A two-dimensional exciton with Rashba coupling in both bands

In effective atomic units, H = ½p² + (σ_xp_y − σ_yp_x) − 0.4(τ_xp_y − τ_yp_x) − 1/r describes the relative motion at zero total momentum, with Pauli matrices σ and τ for the two carriers and no exchange. Enclose E, the lowest level with J_z = L_z + (σ_z + τ_z)/2 = 1, in the 2D continuum.

Bounds are rounded outwards (lower ones down, upper ones up), and each ε up to which W ≥ 0 is proved is rounded down. Gaps and percentages come from the printed numbers.

Without the attraction, H₀ has the lowest band ½p² − √((1.4p_y)² + (1.4p_x)²). Its minimum is at |p| = 1.4, where the energy is E₀ = −1.4²/2 = −0.98.

Absorbing the coupling into a matrix gauge field costs at most (1.96 + 1.96)/2, so the diamagnetic inequality gives E ≥ −2 − 1.96 = −3.96. Giving 0.29p² to the attraction puts its lowest level in this sector, n = 1/2, at −2/0.58. Then the band of H₀ − 0.29p² starts at −1.4²/0.84 = −7/3. Together, E ≥ −5.782. From above, the trial function e^(−λr) with n, m, spin = 1/2, 0, ↑↑ has ⟨H⟩ = 0.5λ² − 2λ, and λ = 2 gives E ≤ −2.

To prove E ≥ ε, show that H − ε has no negative eigenvalue. For a share t of the kinetic energy, write H − ε = [t(p² + λ²)/2 − 1/r] + W. The bracket is diagonal in the Sturmians, which are Coulomb functions with the common exponent λ and ⟨1/r⟩ = 1. Its entries are tλn − 1, with n = radial nodes + |m| + ½, so only the first few are negative. If W ≥ 0, then W ≥ WP(PWP)⁻¹PW for any projector P (Aronszajn), and with P on a few Sturmians that leaves a finite matrix. For one function φ, with w = ⟨s, Wφ⟩ on each Sturmian s, the determinant changes sign, so that one negative eigenvalue is lifted, if ⟨φ, Wφ⟩ + Σw²/(tλn − 1) < 0. Sturmians left out of a table have w = 0.

Take t = 0.5, λ = 2.5 and ε = −3.63. Then the band of H₀ − 0.25p² starts at −1.4²/1 = −1.96. That is at least ε + tλ²/2 = −2.0675, so W ≥ 0. For the single Sturmian φ with n, m, spin = 1/2, 0, ↑↑,
  Wφ = [0.625/r + 0.505 + (σ_xp_y − σ_yp_x) − 0.4(τ_xp_y − τ_yp_x)]φ.
The table has each operator's element between s and φ at λ = 1. By scaling, w is their sum with the weights 0.505/2.5 = 0.202, 1 and −0.4, plus 0.625 for s = φ.
s (n, m, spin) | overlap | σ_xp_y − σ_yp_x | τ_xp_y − τ_yp_x | w | tλn − 1 | w²/(tλn − 1)
1/2, 0, ↑↑ | 1/2 | 0 | 0 | 0.72600 | −0.375 | −1.4055
3/2, 0, ↑↑ | −1/2 | 0 | 0 | −0.10100 | 0.875 | 0.011658
3/2, 1, ↑↓ | 0 | 0 | √2/2 | −0.28284 | 0.875 | 0.091427
3/2, 1, ↓↑ | 0 | √2/2 | 0 | 0.70711 | 0.875 | 0.57143
The last column and ⟨φ, Wφ⟩ = 0.72600 add up to −0.0050 < 0. That lifts the bracket's only negative entry, so E ≥ −3.63.

A mixture φ = Σ c·s does better, at t = 0.45, λ = 2.5 and ε = −3.21. Then the band of H₀ − 0.225p² starts at −1.4²/1.1 = −98/55. That covers ε + tλ²/2 = −1.80375. With ⟨X⟩ for ⟨s, Xφ⟩ at λ = 2.5,
  w = ⟨s, Wφ⟩ = 1.375·n·c + 0.085⟨1⟩ + ⟨σ_xp_y − σ_yp_x⟩ − 0.4⟨τ_xp_y − τ_yp_x⟩.
s (n, m, spin) | c | ⟨1⟩ | ⟨σ_xp_y − σ_yp_x⟩ | ⟨τ_xp_y − τ_yp_x⟩ | w | tλn − 1 | w²/(tλn − 1)
1/2, 0, ↑↑ | 15 | 3.0000 | −2.1213 | 0.70711 | 8.1634 | −0.4375 | −152.32
3/2, 0, ↑↑ | 0 | −3.0000 | 0 | 0 | −0.25500 | 0.6875 | 0.0946
3/2, 1, ↑↓ | 1 | 0.600000 | 0 | 10.6066 | −2.1291 | 0.6875 | 6.5936
3/2, 1, ↓↑ | −3 | −1.80000 | 10.6066 | 0 | 4.2661 | 0.6875 | 26.472
5/2, 0, ↑↑ | 0 | 0 | 2.1213 | −0.70711 | 2.4041 | 1.8125 | 3.1888
5/2, 1, ↑↓ | 0 | −0.34641 | 0 | 0 | −0.029445 | 1.8125 | 4.78e-4
5/2, 1, ↓↑ | 0 | 1.03923 | 0 | 0 | 0.088335 | 1.8125 | 0.00431
5/2, 2, ↓↓ | 0 | 0 | 1.7321 | −5.1962 | 3.8106 | 1.8125 | 8.0114
Here Σ cw = 107.5 and the last column sums to −108.0. Their total is negative, so E ≥ −3.21.

Now P takes all Sturmians with n ≤ N. The upper bound is Rayleigh–Ritz's in the same shells, with its own λ, and both are checked in interval arithmetic.
N | functions | λ | t | lower | upper | gap/binding | seconds, given λ
1/2 | 1 | 2.7 | 0.47 | −3.57 | −2.0 | 0.72 | 0.007
3/2 | 4 | 2.5 | 0.45 | −3.199 | −2.96 | 0.11 | 0.007
5/2 | 8 | 2.5 | 0.445 | −3.1596 | −3.141 | 0.0086 | 0.01
9/2 | 16 | 2.5 | 0.444 | −3.154358 | −3.15412 | 1.1e-4 | 0.01
13/2 | 24 | 2.5 | 0.444 | −3.15429597 | −3.1542933 | 1.2e-6 | 0.01
19/2 | 36 | 2.5 | 0.44 | −3.1542952812 | −3.1542952779 | 1.5e-9 | 0.009
The binding energy obeys 2.1742952779 ≤ E₀ − E ≤ 2.1742952812, and relative gaps use its lower end. The earlier lower bounds fall short of the best upper one by 37% (diamagnetic inequality), 121% (shared kinetic energy), 22% (one-function projection) and 2.6% (mixture).

Perturbation theory from −2 adds −1.16 (|m| = 1) at second order. Its total, −3.16000, is below the best lower bound by 0.26% of the binding energy.

At N = 9/2 and λ = 2.5, a small t leaves more Sturmians with tλn < 1, and a large t makes W ≥ 0 fail sooner:
t | 1/(tλ) | W ≥ 0 is proved up to ε = | lower
0.04 | 10.0 | −1.146 | none found
0.1 | 4.00 | −1.402 | −3.1585
0.2 | 2.00 | −1.850 | −3.15500
0.444 | 0.901 | −3.151 | −3.154358
0.72 | 0.556 | −5.750 | −5.76

The best Ritz function's moments (uncertified), with the first trial's in brackets, are ⟨1/r⟩ ≈ 4.01 (4.00), ⟨r⟩ ≈ 0.495 (0.500), ⟨σ_xp_y − σ_yp_x⟩ ≈ −1.79 (0), ⟨τ_xp_y − τ_yp_x⟩ ≈ 1.27 (0), ⟨σ_z⟩ ≈ 0.562 (1.00) and ⟨σ·τ⟩ ≈ 0.0775 (1.00). The weights of abs(m) = 0, 1 and 2 are 0.71895, 0.24734 and 0.03371.

Other levels, bounded the same way:
sector | level | lower | upper | level − E ≥ | ≤
J_z = 0, even mirror parity | 1 | −2.3403 | −2.3402 | 0.8139 | 0.8141
J_z = 0, odd mirror parity | 1 | −3.6194 | −3.6191 | −0.4652 | −0.4648
J_z = 2 | 1 | −1.5794 | −1.5793 | 1.5748 | 1.5750

The sector's lowest level of H + g(σ_xp_y − σ_yp_x) is concave in g, and its slope is the mean ⟨σ_xp_y − σ_yp_x⟩. So the chords between lower bounds at ±g and E ≤ −3.1542952779 enclose that mean.
g | lower at g | lower at −g | mean ≥ | ≤
0.3 | −3.7447735051 | −2.6768954978 | −1.97 | −1.59
0.03 | −3.2085266512 | −3.1011857512 | −1.808 | −1.770
0.003 | −3.1596682063 | −3.1489335735 | −1.7910 | −1.7872